A sum of squares for the transverse-field Ising model on a square with a triangular roof

Each site has a spin ½ with Pauli matrices X, Y, Z, and a string is a product of these. Enclose the lowest eigenvalue E₀ of
  (a) H = 3Z₁Z₂ + 2Z₁Z₄ + 3Z₁Z₅ + 2Z₂Z₃ + 3Z₂Z₅ + Z₃Z₄ − 2X₁ − 2X₂ − X₃ − X₄ − 2X₅
  (b) H = −Z₁Z₂ − Z₁Z₄ − Z₁Z₅ − Z₂Z₃ − Z₂Z₅ − 2Z₃Z₄ − X₁ − X₂ − X₃ − X₄ − X₅

Bounds are rounded outwards (lower ones down, upper ones up). Unless stated otherwise, percentages come from the rounded numbers as printed.

(a) Giving each term its own lowest eigenvalue, E₀ ≥ −22. The aim is to write the energy as a constant plus squares A†A, whose means cannot be negative. H is unchanged by the site permutation (1 2)(3 4). Average the ground state over the group that this generates, and write ≃ between operators that then have equal means. Then H ≃ 3Z₁Z₂ + 4Z₁Z₄ + 6Z₁Z₅ + Z₃Z₄ − 4X₁ − 2X₃ − 2X₅. In A†A, two strings with real coefficients leave a cross term only if they commute, and a relative factor i reverses that. Take
  A₁ = 3 + Z₁Z₂ − 4X₂ + 3iY₂Z₃ + 3iZ₂Y₅
    A₁†A₁ = 44 + 6Z₁Z₂ − 24X₂ + 6Z₁X₂Z₃ + 24Z₂Z₃ − 24Y₂Y₅ ≃ 44 + 6Z₁Z₂ − 24X₁ + 6Z₁X₂Z₃ + 24Z₁Z₄ − 24Y₁Y₅
  A₂ = 6 + 3Z₁Z₄ + 2Z₃Z₄ − 3X₄ − iY₁Z₂
    A₂†A₂ = 59 + 36Z₁Z₄ + 24Z₃Z₄ − 36X₄ + 12Z₁Z₃ − 6X₁Z₂Z₄ ≃ 59 + 36Z₁Z₄ + 24Z₃Z₄ − 36X₃ + 12Z₁Z₃ − 6Z₁X₂Z₃
  A₃ = 2 + 4Z₁Z₂ + 3Z₁Z₅ − Z₂Z₃ − X₁ + X₂ − iY₁Z₂ − iZ₁Y₂ − 2iZ₁Y₅ + Z₂Z₄
    A₃†A₃ = 39 + 16Z₁Z₂ + 12Z₁Z₅ − 4Z₂Z₃ − 12X₁ − 4X₂ + 4Z₂Z₄ + 24Z₂Z₅ − 8Z₁Z₃ + 8Z₁Z₄ − 6Z₁Z₂Z₃Z₅ + 6Z₁X₂Z₅ − 6X₁Z₂Z₅ − 12X₅ + 6Z₁Z₂Z₄Z₅ + 2X₁Z₂Z₃ + 2Z₁X₂Z₃ − 2Z₃Z₄ + 4Y₁Y₅ − 2X₁Z₂Z₄ + 4Y₂Y₅ − 2Z₁X₂Z₄ ≃ 39 + 16Z₁Z₂ + 36Z₁Z₅ + 4Z₁Z₄ − 16X₁ − 4Z₁Z₃ − 12X₅ − 2Z₃Z₄ + 8Y₁Y₅
Let W = A₁†A₁ + A₂†A₂ + 3A₃†A₃, and compare it with the energy term by term:
operator | coefficient in W | in 18H
Z₁Z₂ | 6 + 3·16 = 54 | 54
Z₁Z₄ | 24 + 36 + 3·4 = 72 | 72
Z₁Z₅ | 3·36 = 108 | 108
Z₃Z₄ | 24 + 3·(−2) = 18 | 18
X₁ | −24 + 3·(−16) = −72 | −72
X₃ | −36 | −36
X₅ | 3·(−12) = −36 | −36
Z₁X₂Z₃ | 6 − 6 = 0 | 0
Y₁Y₅ | −24 + 3·8 = 0 | 0
Z₁Z₃ | 12 + 3·(−4) = 0 | 0
1 | 44 + 59 + 3·39 = 220 | 0
So 18H ≃ W − 220. As ⟨W⟩ ≥ 0, E₀ ≥ −110/9 ≥ −12.2223.

For an upper bound, take these blocks side by side (unnormalized, with Z = 1 on ↑):
  |↑↑↑⟩ + 3|↑↑↓⟩ + 7|↑↓↑⟩ + 7|↑↓↓⟩ + |↓↑↑⟩ + |↓↑↓⟩ + 3|↓↓↑⟩ + |↓↓↓⟩ on sites 1, 2 and 5, with ⟨X₁⟩ = ⟨X₂⟩ = 8/15, ⟨Z₁⟩ = 4/5, ⟨Z₂⟩ = −4/5, ⟨X₅⟩ = 14/15, ⟨Z₁Z₂⟩ = −2/3, ⟨Z₁Z₅⟩ = ⟨Z₂Z₅⟩ = −2/15
  |↑↑⟩ + 5|↑↓⟩ + |↓↓⟩ on sites 3 and 4, with ⟨X₃⟩ = ⟨X₄⟩ = 10/27, ⟨Z₃⟩ = 25/27, ⟨Z₄⟩ = −25/27, ⟨Z₃Z₄⟩ = −23/27
A term's mean is the product of its parts' means in the blocks. This gives ⟨H⟩ = 3·(−2/3) + 2·(4/5)·(−25/27) + 3·(−2/15) + 2·(−4/5)·(25/27) + 3·(−2/15) − 23/27 − 2·(8/15) − 2·(8/15) − 10/27 − 10/27 − 2·(14/15) = −511/45 ≤ −11.3555.

Hence −12.2223 ≤ E₀ ≤ −11.3555, a gap of 7.6% of the trial energy's depth below the spectrum's mean (at 0). Numerically (uncertified) E₀ ≈ −11.6586, so the lower bound has 65% of the slack. Of the unrounded lower bound's slack in the ground state, in shares rounded to add up, the squares in turn hold 44%, 15%, 41%.

(b) Term by term, E₀ ≥ −12. Average as before. Then H ≃ −Z₁Z₂ − 2Z₁Z₄ − 2Z₁Z₅ − 2Z₃Z₄ − 2X₁ − 2X₃ − X₅. Take
  A₁ = 13 − 5Z₁Z₂ + Z₂Z₃ + Z₃Z₄ − 10X₁ − 2iY₁Z₂ − 2iY₁Z₄ − 3iZ₁Y₅ − 5Z₁Z₃ − Z₂Z₄
    A₁†A₁ = 339 − 180Z₁Z₂ + 74Z₂Z₃ + 24Z₃Z₄ − 240X₁ − 140Z₁Z₃ − 16Z₂Z₄ + 40X₁Z₂Z₄ − 40Z₁Z₄ + 60Y₁Y₅ ≃ 339 − 180Z₁Z₂ + 34Z₁Z₄ + 24Z₃Z₄ − 240X₁ − 156Z₁Z₃ + 40Z₁X₂Z₃ + 60Y₁Y₅
  A₂ = 9 − 4Z₁Z₄ − 4Z₃Z₄ − 4X₄ + iY₁Z₂
    A₂†A₂ = 130 − 72Z₁Z₄ − 72Z₃Z₄ − 72X₄ + 32Z₁Z₃ − 8X₁Z₂Z₄ ≃ 130 − 72Z₁Z₄ − 72Z₃Z₄ − 72X₃ + 32Z₁Z₃ − 8Z₁X₂Z₃
  A₃ = 6Z₂ − 6Z₅ − 2iY₂ + 3iY₅
    A₃†A₃ = 85 − 72Z₂Z₅ − 24X₂ − 36X₅ − 12Y₂Y₅ ≃ 85 − 72Z₁Z₅ − 24X₁ − 36X₅ − 12Y₁Y₅
Let W = A₁†A₁ + 5A₂†A₂ + 5A₃†A₃:
operator | in W | in 180H
Z₁Z₂ | −180 | −180
Z₁Z₄ | 34 + 5·(−72) = −326 | −360
Z₁Z₅ | 5·(−72) = −360 | −360
Z₃Z₄ | 24 + 5·(−72) = −336 | −360
X₁ | −240 + 5·(−24) = −360 | −360
X₃ | 5·(−72) = −360 | −360
X₅ | 5·(−36) = −180 | −180
Z₁Z₃ | −156 + 5·32 = 4 | 0
Z₁X₂Z₃ | 40 + 5·(−8) = 0 | 0
Y₁Y₅ | 60 + 5·(−12) = 0 | 0
1 | 339 + 5·130 + 5·85 = 1414 | 0
So 180H ≃ W − 1414 − 34Z₁Z₄ − 24Z₃Z₄ − 4Z₁Z₃. As ⟨W⟩ ≥ 0 and no string's mean exceeds 1 in size, E₀ ≥ (−1414 − 34 − 24 − 4)/180 = −41/5 = −8.2.

For an upper bound, take these blocks side by side:
  5|↑⟩ + |↓⟩ on site 1, with ⟨X₁⟩ = 5/13, ⟨Z₁⟩ = 12/13
  5|↑⟩ + |↓⟩ on site 2, with ⟨X₂⟩ = 5/13, ⟨Z₂⟩ = 12/13
  5|↑⟩ + |↓⟩ on site 3, with ⟨X₃⟩ = 5/13, ⟨Z₃⟩ = 12/13
  5|↑⟩ + |↓⟩ on site 4, with ⟨X₄⟩ = 5/13, ⟨Z₄⟩ = 12/13
  4|↑⟩ + |↓⟩ on site 5, with ⟨X₅⟩ = 8/17, ⟨Z₅⟩ = 15/17
This gives ⟨H⟩ = −(12/13)·(12/13) − (12/13)·(12/13) − (12/13)·(15/17) − (12/13)·(12/13) − (12/13)·(15/17) − 2·(12/13)·(12/13) − 5/13 − 5/13 − 5/13 − 5/13 − 8/17 ≤ −7.8983.

Hence −8.2 ≤ E₀ ≤ −7.8983, a gap of 3.8% of the trial energy's depth below the spectrum's mean (at 0). Numerically E₀ ≈ −7.9947, so the lower bound has 68% of the slack. The squares hold 33%, 36%, 5%, and the leftover terms 26%.